First stop band for sound in a laminate of two layers

Longitudinal waves cross an infinite laminate of period 1, obeying −(p u′)′ = λ w u with λ = (2πν)². Its layers have thicknesses d = 0.7 and 0.3, moduli p = 50 and 20, and densities w = 3 and 2. Bound the frequencies ν₁ and ν₂ at the edges of the first gap.

Bounds are rounded outwards (lower ones down, upper ones up). Percentages come from the printed numbers, and those after “at least” are rounded down.

The edges are the two lowest antiperiodic eigenvalues λⱼ = 1/xⱼ, and by Hadamard's theorem the period's transfer matrix has (2 + tr T)/4 = Π(1 − λxⱼ). A layer with r = d/p, m = wd and φ² = λrm multiplies (u, pu′) by [[cos φ, r sin φ/φ], [−λm sin φ/φ, cos φ]]. The running product T is a power series with exact rational coefficients, shown here cut short and rounded:

through layer | r | m | T₁₁ | T₁₂ | T₂₁ | T₂₂
1 | 0.014 | 2.1 | 1 − 0.0147λ + 3.6015×10⁻⁵λ² | 0.014 − 0.0000686λ | −2.1λ + 0.01029λ² | 1 − 0.0147λ + 3.6015×10⁻⁵λ²
2 | 0.015 | 0.6 | 1 − 0.0507λ + 0.00030714λ² | 0.029 − 0.0003746λ | −2.7λ + 0.02946λ² | 1 − 0.0276λ + 0.0001593λ²

The full, unrounded product has
(2 + tr T)/4 ≈ 1 − 0.019575 λ + 0.000116610 λ² − 2.75893×10⁻⁷ λ³ + 3.49481×10⁻¹⁰ λ⁴ − 2.75443×10⁻¹³ λ⁵ + …

The xⱼ are the Green's operator's eigenvalues, all positive, and Newton's identities give its traces sₙ = Σ xⱼⁿ:
s₁ = Σr Σm/4 = 0.029×2.7/4 = 0.019575
s₂ ≈ 0.019575 s₁ − 0.000116610 × 2 ≈ 0.000149961
s₃ ≈ 0.019575 s₂ − 0.000116610 s₁ + 2.75893×10⁻⁷ × 3 ≈ 1.48052×10⁻⁶
s₄ ≈ 0.019575 s₃ − 0.000116610 s₂ + 2.75893×10⁻⁷ s₁ − 3.49481×10⁻¹⁰ × 4 ≈ 1.54969×10⁻⁸
s₅ ≈ 0.019575 s₄ − 0.000116610 s₃ + 2.75893×10⁻⁷ s₂ − 3.49481×10⁻¹⁰ s₁ + 2.75443×10⁻¹³ × 5 ≈ 1.66618×10⁻¹⁰

Since x₁ ≤ s₁, ν₁ ≥ 1.13 (Lyapunov, Krein). The ratio sₙ/sₙ₋₁ bounds x₁ from below, being a weighted mean of the xⱼ. Likewise the roots of (s₃ − xs₂)(s₅ − xs₄) = (s₄ − xs₃)² are Ritz values, and bound x₁ and x₂ from below. From these s₂ to s₅, x² − 0.015476x + 4.9453×10⁻⁵ ≈ 0, so x₁ ≥ 0.010966 and x₂ ≥ 0.00450. Each leaves less of s₅ for the other: x₁⁵ + x₂⁵ ≤ s₅, with x₂ ≤ x₁, gives x₁ ≤ 0.011051 and x₂ ≤ 0.00605. The exact traces confirm all four. Without rounding, in terms of ν = 1/(2π√x), and ending at other traces, against a true gap of about 0.69436 (uncertified, from the roots of 2 + tr T):

last trace | ν₁ | ν₂ | share of the gap proved
1 | ≥ 1.13 | ≥ 1.60 | none
2 | [1.43, 1.82] | ≥ 1.71 | none
3 | [1.49, 1.61] | ≥ 1.77 | 23.0%
4 | [1.506, 1.546] | [1.86, 3.64] | 45.2%
5 | [1.5140, 1.5198] | [2.04, 2.38] | 74.9%
6 | [1.51562, 1.51610] | [2.172, 2.233] | 94.5%
7 | [1.515770, 1.515805] | [2.2038, 2.2135] | 99.1%
8 | [1.5157810, 1.5157836] | [2.2091, 2.2107] | 99.8%
9 | [1.5157818, 1.5157821] | [2.20999, 2.21023] | 99.98%

Nine traces take 16 ms and forbid 1.5157821 < ν < 2.20999, a band 37% as wide as its central frequency. By their upper bounds, the two edges supply at least 56% and 26% of s₁, and 90% and 9.4% of s₃. The travel time is Σ√(rm) ≈ 0.171 + 0.0949, so Bragg's condition gives ν ≈ 1.88, inside the gap.